Cutting planes from counting electrons and coupling spins: one C=C bond of ethenethiol with its C1–C2 bond stretched to 1.50 Å

Ethenethiol (C₂H₄S, SMILES C=CS, with its heavy atoms numbered from the left), with its C1–C2 bond stretched from 1.32 to 1.50 Å. We keep 4 electrons in 6 localized RHF/6-31G* orbitals, and freeze the other 28. Filled in the mean field: 1 = σ(C1–C2), 2 = π(C1–C2). Empty: 3 = π*(C1–C2), 4 = σ*(C1–C2), 5 = outer π(C1–C2), 6 = outer σ(C1–C2). Outer orbitals lie beyond the valence shells.

H = Σ h_pq E_pq + ½ Σ (pq|rs)(E_pq E_rs − δ_qr E_ps), where E_pq = a_p†a_q + b_p†b_q, and a and b annihilate up and down electrons. Our bounds are for this finite model, defined by these rounded integrals, with h_pq = h_qp, (pq|rs) = (qp|rs) = (rs|pq) and all others zero. Repulsion integrals under 5 were replaced by their mean field. All energies are in millihartree.
h11 = −2395, h22 = −1699, h33 = −1487, h44 = −1414, h55 = −711, h66 = −843, h14 = 9, h16 = 288, h23 = 14, h25 = 324, h35 = 16, h46 = −6
(11|11) = 705, (11|22) = 485, (11|33) = 483, (11|44) = 645, (11|55) = 495, (11|66) = 528, (22|22) = 432, (22|33) = 438, (22|44) = 475, (22|55) = 415, (22|66) = 407, (33|33) = 469, (33|44) = 495, (33|55) = 416, (33|66) = 401, (44|44) = 642, (44|55) = 486, (44|66) = 492, (55|55) = 429, (55|66) = 405, (66|66) = 438
(12|12) = 58, (13|13) = 23, (14|14) = 149, (15|15) = 47, (16|16) = 92, (23|23) = 137, (24|24) = 27, (25|25) = 66, (26|26) = 35, (34|34) = 37, (35|35) = 49, (36|36) = 10, (45|45) = 35, (46|46) = 40, (56|56) = 23
(11|14) = −9, (11|16) = −160, (11|23) = −9, (11|25) = −144, (11|35) = −16, (22|16) = −50, (22|25) = −81, (22|35) = −13, (33|14) = −11, (33|16) = −55, (33|23) = −13, (33|25) = −91, (33|35) = −10, (44|16) = −136, (44|25) = −139, (44|35) = −22, (44|46) = −6, (55|14) = 36, (55|16) = −73, (55|23) = 39, (55|25) = −91, (55|35) = −29, (55|46) = −10, (66|16) = −88, (66|25) = −79, (66|35) = −11
(12|13) = −5, (12|15) = −45, (12|26) = 28, (12|34) = 42, (12|45) = −7, (12|56) = 27, (13|24) = 24, (13|36) = 6, (13|45) = −25, (14|23) = 109, (14|25) = −9, (14|35) = −64, (14|46) = −49, (15|26) = −6, (15|34) = −35, (15|45) = 12, (15|56) = −19, (16|25) = 51, (16|35) = 7, (23|25) = −5, (23|35) = −50, (23|46) = −8, (24|36) = 6, (24|45) = −27, (25|35) = 18, (25|46) = 6, (26|34) = 17, (26|56) = 17, (34|45) = −6, (34|56) = 18, (35|46) = 24, (45|56) = −5

How far can a lower bound on the energy E of the lowest singlet be raised by linear inequalities that can be derived by hand, with no new matrix conditions? The variational 2-RDM (two-electron reduced density matrix) lower bound, or bootstrap, is a semidefinite program. Its unknowns are the one- and two-body moments (expectation values), and it minimizes ⟨H⟩ under conditions that the true state meets. The moments that it finds, the minimizer, need not be those of any state. They can be taken real, and averaged over spin rotations and the changes of orbitals' signs that leave H unchanged. We start with the sum rules ⟨N⟩ = 4, ⟨E_pq N⟩ = 4⟨E_pq⟩ and ⟨S²⟩ = 0, and with ⟨O†O⟩ ≥ 0 for every O that removes two electrons (the P condition), adds two (Q) or moves one (G). At each step we try several further conditions, and keep the cheapest that gains at least nine tenths as much as the best.

For orbital 1, say, n1 = E11, m1 = 2 − n1, S1 is its spin, and z1, s1 and d1 project on zero, single and double occupation. A configuration lists the number of electrons in each orbital. The upper bound comes from a trial state, here the lowest singlet eigenvector, at −5299.321. Its main configurations, with their weights rounded down, are 220000 93.4%, 202000 4.3%, 111100 1.1%, 020200 0.43%, 110011 0.16%, 020002 0.09%. Numbers are computed in floating point unless they are called proved. Proved bounds are rounded outwards. Unproved energies and gains can be off by 1 in their last digit, as we round them so that they add up. Working uses the printed numbers, an expectation value given without working uses the unrounded moments, and a 0 may be a small number rounded.

Step 1. P, Q and G give −5302.994, which leaves a gap of 3.673. We show a few of the moments, rounded, in units of 10⁻⁵. We mostly pick ones that differ a lot from the trial state's, or that a test below depends on.
moment | meaning | trial state | minimizer
d4 | σ*(C1–C2) doubly occupied | 522 | 651
d6 | outer σ(C1–C2) doubly occupied | 130 | 205
m2 | holes in π(C1–C2) | 10555 | 11454
n3 | electrons in π*(C1–C2) | 10141 | 10991
S1·S6 | spin correlation of σ(C1–C2) and outer σ(C1–C2) | −123 | −147
E32² | a pair from π(C1–C2) to π*(C1–C2) | −40884 | −42708
E65² | a pair from outer π(C1–C2) to outer σ(C1–C2) | 169 | 310
Against the trial state, the minimizer changes the terms of H that move no electrons by +5.43. Among the others, it saves most on moving a pair from π(C1–C2) to π*(C1–C2) (−2.50), then a pair from σ(C1–C2) to σ*(C1–C2) (−2.04), then two electrons from σ(C1–C2) and π(C1–C2) to π*(C1–C2) and σ*(C1–C2) (−1.80).

To find the numbered tests, we scan thousands of simple inequalities at the minimizer, and pick a few that it breaks, favouring short ones with a large estimated gain. For contrast, we sometimes add one that it meets.

(1) An odd number of electrons in σ(C1–C2) leaves a net spin. With Y = m1 − 1 and T = S1 + 2 S6, Y + 2Tz is odd, so its square is at least 1, and averaging over rotations gives 3Y² + 4T² ≥ 3.
⟨Y²⟩ = ⟨1 − m1 + 2 z1⟩ = 100000 − 2901 + 2(814) = 98727
⟨T²⟩ = ⟨¾ s1 + 3 s6 + 4 S1·S6⟩ = ¾(1274) + 3(109) + 4(−147) = 694.5
⟨3Y² + 4T² − 3⟩ = 3(98727) + 4(694.5) − 300000 = −1041, which is impossible. The trial state gives 26.3.

(2) Let T = S1 + S2 + S6, the spin of σ(C1–C2), π(C1–C2) and outer σ(C1–C2), and X = s1 − s2 − s6. If just 1 is singly occupied, X = 1 and a spin is left over, so T² ≥ ¾. Otherwise X ≤ 0. So T² ≥ ¾X.
⟨T² − ¾X⟩ = ⟨(3/2) s2 + (3/2) s6 + 2 S1·S2 + 2 S1·S6 + 2 S2·S6⟩ = (3/2)(1006) + (3/2)(109) + 2(−600) + 2(−147) + 2(15) = 208.5, so it holds. The trial state gives 947.

(3) The spin of σ*(C1–C2) can't pair fully with σ(C1–C2) and π*(C1–C2) at once. They have spin j ≤ 1, and its product with a spin ½ is at least −(j + 1)/2. So S4·(S1 + S3) ≥ −s4.
⟨s4 + S1·S4 + S3·S4⟩ = 1087 + (−585) + (−701) = −199, which is impossible. The trial state gives 11.1.

(4) An orbital that is empty or doubly occupied acts as a spin ½ (Anderson's pseudospin), which adding a pair flips. W = ¼[(n5 − 1)(n6 − 1) + (E56² + E65²)] is a product of the pseudospins of outer π(C1–C2) and outer σ(C1–C2). It is ¼ or −¾ if neither is singly occupied, and otherwise 0. So W ≤ ¼(1 − s5).
⟨¼(1 − s5) − W⟩ = ⟨¼ n6 + ½ d5 − ¼ n5n6 − ½ E65²⟩ = ¼(519) + ½(132) − ¼(196) − ½(310) = −8.25, which is impossible. The trial state gives 19.5. Mixing in 8.25/27.75 ≈ 30% of the trial state would repair it, so alone it can close at most that much of the gap.

A condition's cost is its number of Lagrange multipliers: one for an equation or inequality, and r(r + 1)/2 for each spin block with r rows, which makes 2034 for P, Q and G. Its gain is the rise in the bound when we add it and solve again.
condition | cost | gain
(1) alone | 1 | 0.107
(3) alone | 1 | 0.154
(4) alone | 1 | 0.008
(1), (3) and (4) | 3 | 0.283
(1) for every choice of orbitals | 30 | 0.119
(4) for every choice of orbitals | 30 | 0.008
(2) for every choice of orbitals | 60 | 0.000
(3) for every choice of orbitals | 60 | 0.223
We keep (1), (3) and (4), and the gap falls to 3.390.

Step 2.
moment | meaning | trial state | minimizer
d3 | π*(C1–C2) doubly occupied | 4469 | 5005
d6 | outer σ(C1–C2) doubly occupied | 130 | 184
m2 | holes in π(C1–C2) | 10555 | 11380
m1n4 | holes in σ(C1–C2) times electrons in σ*(C1–C2) | 3164 | 3853
E32² | a pair from π(C1–C2) to π*(C1–C2) | −40884 | −42506

(5) W = 5 S1·S6 − 3 S4·S6 vanishes unless outer σ(C1–C2) has an unpaired electron. If only orbital 1 has one too, W ≥ −15/4, and if only 4 has, W ≥ −¾. If both have, W is ½ in the quartet and −4 or 3 in the doublets. So W ≥ −4 s6.
⟨4 s6 + 5 S1·S6 − 3 S4·S6⟩ = 4(153) + 5(−115) − 3(45) = −98, which is impossible. The trial state gives 52. So alone it can close at most 98/150 ≈ 65% of the gap.

(6) An odd number of electrons in σ*(C1–C2) and outer σ(C1–C2) leaves a net spin. With Y = 2 m1 − n4 − n6 − 1 and T = S4 − S6, Y + 2Tz is odd, so 3Y² + 4T² ≥ 3.
⟨Y²⟩ = ⟨1 + 3 n4 + 3 n6 + 8 z1 + 2 d4 + 2 d6 − 4 m1n4 − 4 m1n6 + 2 n4n6⟩ = 100000 + 3(2406) + 3(521) + 8(839) + 2(653) + 2(184) − 4(3853) − 4(888) + 2(208) = 98619
⟨T²⟩ = ⟨¾ s4 + ¾ s6 − 2 S4·S6⟩ = ¾(1100) + ¾(153) − 2(45) ≈ 850
⟨3Y² + 4T² − 3⟩ = 3(98619) + 4(850) − 300000 = −743, which is impossible. The trial state gives 2127. So alone it can close at most 743/2870 ≈ 26% of the gap.

(7) X = m1 − n4, or 2 less the electrons in σ(C1–C2) and σ*(C1–C2), takes integer values, so X² ≥ X.
⟨X⟩ = ⟨m1 − n4⟩ = 2856 − 2406 = 450
⟨X²⟩ = ⟨m1 + n4 + 2 z1 + 2 d4 − 2 m1n4⟩ = 2856 + 2406 + 2(839) + 2(653) − 2(3853) = 540
⟨½X(X − 1)⟩ = ½(540) − ½(450) = 45, so it holds. The trial state gives 227.

(8) The spin of σ(C1–C2) can couple to π*(C1–C2) only while that holds one electron, and S1·S3 is −¾ in a singlet and ¼ in a triplet. So S1·S3 ≤ ¼ s3.
⟨¼ s3 − S1·S3⟩ = ¼(843) − 299 ≈ −88, which is impossible. The trial state gives 13.7.

A triangle inequality says that the probabilities of an occupation pattern on three spin orbitals and of its opposite have a nonnegative sum.
condition | cost | gain
(5) alone | 1 | 0.033
(6) alone | 1 | 0.020
(8) alone | 1 | 0.022
(5), (6) and (8) | 3 | 0.070
(7) for every choice of orbitals | 15 | 0.000
(8) for every choice of orbitals | 30 | 0.022
(6) for every choice of orbitals | 60 | 0.020
(2) for every choice of orbitals | 60 | 0.000
(5) for every choice of orbitals | 120 | 0.035
all triangle inequalities | 440 | 0.007
We keep (5), (6) and (8), and the gap falls to 3.320.

Step 3. The unit is now 10⁻⁴.
moment | meaning | trial state | minimizer
m2 | holes in π(C1–C2) | 1055 | 1131
m1n4 | holes in σ(C1–C2) times electrons in σ*(C1–C2) | 316 | 381
m2n3 | holes in π(C1–C2) times electrons in π*(C1–C2) | 1904 | 2078
n3n4 | electrons in π*(C1–C2) times electrons in σ*(C1–C2) | 141 | 166
E32² | a pair from π(C1–C2) to π*(C1–C2) | −4088 | −4254

(9) An odd number of electrons in σ(C1–C2), π*(C1–C2) and σ*(C1–C2) leaves a net spin. With Y = m1 + n3 − n4 − 1 and T = S1 + S3 + S4, Y + 2Tz is odd, so 3Y² + 4T² ≥ 3.
⟨Y²⟩ = ⟨1 − m1 − n3 + 3 n4 + 2 z1 + 2 d3 + 2 d4 + 2 m1n3 − 2 m1n4 − 2 n3n4⟩ = 10000 − 289 − 1082 + 3(240) + 2(85) + 2(493) + 2(64) + 2(163) − 2(381) − 2(166) = 9865
⟨T²⟩ = ⟨¾ s1 + ¾ s3 + ¾ s4 + 2 S1·S3 + 2 S1·S4 + 2 S3·S4⟩ = ¾(119) + ¾(97) + ¾(111) + 2(24) + 2(−60) + 2(−52) ≈ 69
⟨3Y² + 4T² − 3⟩ = 3(9865) + 4(69) − 30000 = −129, which is impossible. The trial state gives 121. So alone it can close at most 129/250 ≈ 52% of the gap.

condition | cost | gain
(9) alone | 1 | 0.079
(7) for every choice of orbitals | 15 | 0.000
(9) for every choice of orbitals | 60 | 0.079
all triangle inequalities | 440 | 0.081
The last addition has raised the gain of all triangle inequalities from 0.007 to 0.081. We keep (9) alone, and the gap falls to 3.241.

One more scan finds no promising inequality that differs much from the earlier tests, so we stop.

Erdahl's T1 condition is ⟨O†O + OO†⟩ ≥ 0 for any sum O of products of three annihilators. The three-body terms cancel. T2 is like T1, but for products of a creator followed by two annihilators. T2′ extends T2 by letting each of its two squares add its own single annihilators, on any of the same orbitals, to O.
These three additions cost 7, and close 12% of the gap. Leaving out each addition in turn would lose 0.040, 0.145 and 0.079. For comparison, P, Q and G would leave 1.902 with all of T1 at a cost of 2695, or 0.096 with all of T2′ at a cost of 30201. On top of all of T2′, our inequalities would add next to nothing.

For the conditions that we kept, the Lagrange multipliers write H as a constant plus terms with nonnegative expectation values (a sum-of-squares certificate, too long to print). Rounding them and the trial state, checking in exact arithmetic and rounding the result outwards proves −5302.562 ≤ E ≤ −5299.320.
Evaluating the certificate in the trial state shows where the remaining gap is, rounded so as to add up: 1.069 in P, 0.101 in Q, 1.850 in G, 0.013 in (1), (3) and (4), 0.081 in (5), (6) and (8) and 0.127 in (9).